How small can U²⁸⁺ be?

The uranium ion U²⁸⁺ has 64 electrons and a fixed nucleus, with H = Σᵢ(−½∇ᵢ² − 92/rᵢ) + W (continuum, nonrelativistic, atomic units), where W sums 1/rᵢⱼ over 2016 pairs. What do bounds on energies prove about ⟨Σrᵢ⟩, ⟨Σrᵢ²⟩ and ⟨Σ1/rᵢ²⟩ in an exact ground state, of energy E?

Bounds are rounded outwards (lower ones down, upper ones up), as are the two percentages that pin ⟨Σ1/rᵢ²⟩. The gap and percentages come from the printed numbers.

The Hartree–Fock determinant [Kr] 4d¹⁰ 4f¹⁴ 5s² 5p² ³P gives E ≤ −25337. So for an observable A and any number t, a lower bound L on H + tA gives, in the ground state, t⟨A⟩ ≥ L − E ≥ L + 25337. Smearing the 64 electrons to Gaussians of width s lowers their repulsion, and their difference from a screening charge (charges q shaped like exp(−r²/a²)) has a positive Coulomb energy. Dropping that square gives Onsager's inequality W ≥ Σᵢu(rᵢ) − D, with u(r) = maxₛ[Σq erf(r/√(a² + s²))/r − 1/(√(2π)s)] and D = ΣΣqq′/√(π(a² + a′²)). That leaves independent electrons, whose lowest levels we add up. At t = 0, (q, a) = (2, 0.017), (6.9, 0.05), (18.2, 0.13), (36.3, 0.33) gives D ≤ 7905.22 (the unrounded sum of self-energies near 93.9, 380, 1017, 1593 and cross terms near 295, 313, 248, 1017, 847, 2102). At a few radii, with one term for each Gaussian and the smeared electron's self-energy last, adding the terms as rounded:

r | best s | u(r) | screened charge 92 − ru
0.01 | 0.011 | 103 + 150 + 157 + 124 − 36 = 498 | 87.0
0.03 | 0.017 | 61 + 133 + 154 + 124 − 23 = 449 | 78.5
0.1 | 0.036 | 20.0 + 67.5 + 128.4 + 119.8 − 11.1 = 324.6 | 59.5
0.3 | 0.087 | 6.7 + 23.0 + 60.3 + 95.1 − 4.6 = 180.5 | 37.9
1 | 0.38 | 2.00 + 6.90 + 18.19 + 36.12 − 1.05 = 62.16 | 29.8

Lower bounds on the filled levels of −½∇² − 92/r + u are 1s² −3749.89, 2s² −679.28, 2p⁶ −659.98, 3s² −193.98, 3p⁶ −184.20, 3d¹⁰ −165.52, 4s² −69.99, 4p⁶ −65.37, 4d¹⁰ −56.64, 4f¹⁴ −44.50, 5s² −34.10, 5p² −32.07, so E ≥ −17820.52 − 7905.22 ≥ −25726. That gap, 389 or 1.5% of the upper bound's size, gets divided by t, so t can't be small, while a large t distorts the atom.

The virial theorem puts the kinetic energy at T ≤ 25726. Hardy's inequality gives ⟨Σ1/rᵢ²⟩ ≤ 8T ≤ 205808. Filling oscillator shells, 2 × 1.5 + 6 × 2.5 + 12 × 3.5 + 20 × 4.5 + 24 × 5.5 = 282, gives ⟨Σrᵢ²⟩ ≥ 282²/2T ≥ 1.54. Filling hydrogenic ones gives ⟨Σ1/rᵢ⟩ ≤ 2√((2/2 + 8/8 + 18/18 + 32/32 + 4/50)T) ≤ 648, so ⟨Σrᵢ⟩ ≥ 64²/648 ≥ 6.3. Adding tA to the one-electron potential, and refitting the screening, gives, around the best t:

A | t | L | ⟨A⟩
Σ1/rᵢ² | −0.015 | −26449 | ≤ 74134
Σ1/rᵢ² | −0.03 | −27284 | ≤ 64900
Σ1/rᵢ² | −0.07 | −30430 | ≤ 72758
Σ1/rᵢ² | 0.03 | −24521 | ≥ 27200
Σ1/rᵢ² | 0.07 | −23250 | ≥ 29814
Σ1/rᵢ² | 0.15 | −21376 | ≥ 26406
Σrᵢ | 150 | −23437 | ≥ 12.6
Σrᵢ | 300 | −21401 | ≥ 13.1
Σrᵢ | 700 | −16622 | ≥ 12.4
Σrᵢ² | 200 | −24683 | ≥ 3.27
Σrᵢ² | 500 | −23536 | ≥ 3.60
Σrᵢ² | 1000 | −21989 | ≥ 3.34

With the term 500r², (q, a) = (1.5, 0.015), (4.9, 0.041), (11.6, 0.093), (46.1, 0.23) gives D ≤ 9448.14 and, per electron, the lower bounds 1s² −3708.39, 2s² −637.94, 2p⁶ −618.61, 3s² −148.93, 3p⁶ −139.72, 3d¹⁰ −122.35, 4s² 1.13, 4p⁶ 4.68, 4d¹⁰ 10.49, 4f¹⁴ 15.75, 5g⁴ 80.15, so H + tA ≥ −14087.66 − 9448.14 ≥ −23536. Hence ⟨Σrᵢ²⟩ ≥ (−23536 + 25337)/500 ≥ 3.60. Compared with t = 0, this filling has 4 more in 5g, with 2 fewer in 5s and 2 fewer in 5p.

With the term 300r, (q, a) = (1.5, 0.015), (5.1, 0.041), (12.5, 0.096), (44.7, 0.23) gives D ≤ 9491.59 and, per electron, the lower bounds 1s² −3699.29, 2s² −617.56, 2p⁶ −600.41, 3s² −114.23, 3p⁶ −106.16, 3d¹⁰ −91.34, 4s² 40.67, 4p⁶ 44.09, 4d¹⁰ 49.83, 4f¹⁴ 55.88, 5g⁴ 119.98, so H + tA ≥ −11908.56 − 9491.59 ≥ −21401. Hence ⟨Σrᵢ⟩ ≥ (−21401 + 25337)/300 ≥ 13.1.

The term −0.03/r² lowers the effective l of s states to √(¼ − 0.06) − ½ = −0.064. Then (q, a) = (1.8, 0.015), (7.1, 0.047), (17.7, 0.13), (36.4, 0.32) gives D ≤ 7957.34 and, per electron, the lower bounds 1s² −4337.11, 2s² −741.70, 2p⁶ −676.98, 3s² −208.29, 3p⁶ −188.04, 3d¹⁰ −167.55, 4s² −74.14, 4p⁶ −66.60, 4d¹⁰ −57.31, 4f¹⁴ −44.85, 5s² −35.80, 5p² −32.83, so H + tA ≥ −19325.96 − 7957.34 ≥ −27284. Hence ⟨Σ1/rᵢ²⟩ ≤ (−27284 + 25337)/(−0.03) ≤ 64900.

For comparison, per electron in the determinant's (not canonical) orbitals:

subshell | ⟨1/r²⟩ | ⟨r⟩ | ⟨r²⟩
1s | 16758 | 0.0164 | 0.000361
2s | 1902 | 0.0687 | 0.00553
2p | 636 | 0.0580 | 0.00406
3s | 447 | 0.171 | 0.0332
3p | 150 | 0.162 | 0.0303
3d | 87.8 | 0.140 | 0.0229
4s | 124 | 0.361 | 0.147
4p | 41.2 | 0.360 | 0.147
4d | 23.2 | 0.355 | 0.144
4f | 14.4 | 0.338 | 0.132
5s | 39.2 | 0.689 | 0.527
5p | 13.1 | 0.704 | 0.551
sum over all 64 | 44841 | 17.2 | 7.13

So ⟨Σ1/rᵢ²⟩, of which 1s supplies 75%, is pinned between 66% and 145% of the determinant's value. The bound on ⟨Σrᵢ⟩ reaches 76% (from T alone, 37%), and that on ⟨Σrᵢ²⟩, of which 4f supplies 26%, reaches 50% (from T alone, 22%). Neither gets an upper bound, since for t < 0 the energy is unbounded below.